Ten quantum particles joined as a tree with six leaves: bounds from springs

Ten distinguishable particles of mass 1, except that numbers 5 and 7 have mass 4, move in the three-dimensional continuum at zero total momentum. They are bonded along 1–2, 1–3, 1–4, 2–5, 2–7, 2–9, 2–10, 5–6, 7–8, and H = Σpᵢ²/2mᵢ + Σ_bonds v(r), with ħ = 1. Bound the ground-state energy E for v = −1/r and v = r⁶.

Bounds are rounded outwards (lower ones down, upper ones up), and the constants in their formulas in the safe direction. Percentages come from the printed numbers.

If the kinetic energy is at least Σap², with each p conjugate to its bond, then E is at least the sum of the lowest levels e(a) of ap² + v. The naive split divides each particle's 1/2m equally among its bonds. Any springs kr²/2 on the bonds give a split that wastes nothing: if their ground state has ⟨r²⟩ = (3/2)D on a bond, then a = kD²/2 and p = Σₗ⟨rₗ·r⟩pₗ/⟨r²⟩ (optimized Hall–Post). In the tables D, a and e are rounded down in turn, and sums count each bond of a row. For k = 1 the normal modes' z = ω² solve (z − 1)²(4z² − 6z + 1)(4z⁵ − 46z⁴ + 167z³ − 224z² + 111z − 16) = 0, and are 0.191, 0.244, 0.626, 1, 1, 1.30, 1.31, 3.43, 5.90, so Σω = ΣD ≈ 10.29.
bonds | naive a | D | a
1–2 | 1/6 + 1/10 = 4/15 | 1.13816 | 0.64770
1–3, 1–4 | 1/6 + 1/2 = 2/3 | 1.32304 | 0.87521
2–5, 2–7 | 1/10 + 1/16 = 13/80 | 0.86470 | 0.37385
2–9, 2–10 | 1/10 + 1/2 = 3/5 | 1.27719 | 0.81560
5–6, 7–8 | 1/16 + 1/2 = 9/16 | 1.10906 | 0.61500

For v = −1/r, scaling gives e(a) = −0.25/a. The best springs obey k ∝ 1/D^(3/2), solved by iteration (0.1 s) and rounded.
bond | naive e | e at k = 1 | tuned k | D | a | e
1–2 | −0.9375 | −0.3860 | 0.32 | 2.0023 | 0.6414 | −0.3898
1–3 (×2) | −0.3750 | −0.2857 | 0.14 | 3.4514 | 0.8338 | −0.2999
2–5 (×2) | −1.5385 | −0.6688 | 1 | 0.9360 | 0.4380 | −0.5708
2–9 (×2) | −0.4167 | −0.3066 | 0.21 | 2.6430 | 0.7334 | −0.3409
5–6 (×2) | −0.4445 | −0.4066 | 0.37 | 1.8126 | 0.6078 | −0.4114
Summing over bonds gives E ≥ −6.4869 (naive), −3.7214 (k = 1) and −3.6358 (tuned k). Parabolas α + 0.132 kr²/2 that touch v lie above it, so envelope theory gives Σα + (3/2)Σω ≤ −4.8475 + 8.8962 × √0.132, and E ≤ −1.6153. A Gaussian with variances sD has ⟨H⟩ ≤ 2.2241/s − 5.2389/√s, so E ≤ −3.0850 at s = 0.721. Write it as exp(−ρ²/4s). Any function of this hyperradius ρ sees at most −0.32950∇² − 26.457/ρ in 27 dimensions, the operator that reproduces those terms, so E ≤ −3.1425. On a tree, a product of two-body ground states has no cross terms, so E ≤ 5 e(1) + 4 e(5/8) ≤ −2.8500.
Thus −3.6358 ≤ E ≤ −3.1425. Relative to the best upper bound, the three splits fall short by 106%, 18% and 16%, and the envelope misses by 49%. Tuning the springs closes 15% of the gap left at k = 1.

For v = r⁶, scaling gives e(a) ≥ 4.33859 a^(3/4). The best springs obey k ∝ D², solved by iteration (0.1 s) and rounded.
bond | naive e | e at k = 1 | tuned k | D | a | e
1–2 | 1.609 | 3.1324 | 0.86 | 1.22921 | 0.64971 | 3.1397
1–3 (×2) | 3.200 | 3.9258 | 1 | 1.32760 | 0.88126 | 3.9461
2–5 (×2) | 1.110 | 2.0743 | 0.63 | 1.05950 | 0.35360 | 1.9894
2–9 (×2) | 2.957 | 3.7235 | 0.97 | 1.31146 | 0.83416 | 3.7869
5–6 (×2) | 2.817 | 3.0130 | 0.84 | 1.21170 | 0.61665 | 3.0191
Summing over bonds gives E ≥ 21.777 (naive), 28.6056 (k = 1) and 28.6227 (tuned k). Parabolas α + 4.88 kr²/2 that touch v lie below it, so envelope theory gives Σα + (3/2)Σω ≥ −10.633 + 14.440 × √4.88, and E ≥ 21.266. A Gaussian with variances sD has ⟨H⟩ ≤ 3.6103/s + 1783.5 s³, so E ≤ 29.868 at s = 0.161. Functions of its hyperradius see at most −0.53486∇² + 0.073477 ρ⁶ in 27 dimensions, so E ≤ 29.614. On a tree, a product of two-body ground states has no cross terms, so E ≤ 5 e(1) + 4 e(5/8) ≤ 33.892, as e(1) ≤ 4.3386.
Thus 28.6227 ≤ E ≤ 29.614. Relative to the best upper bound, the three splits fall short by 26%, 3.4% and 3.3%, and the envelope misses by 28%. Tuning the springs closes 2% of the gap left at k = 1.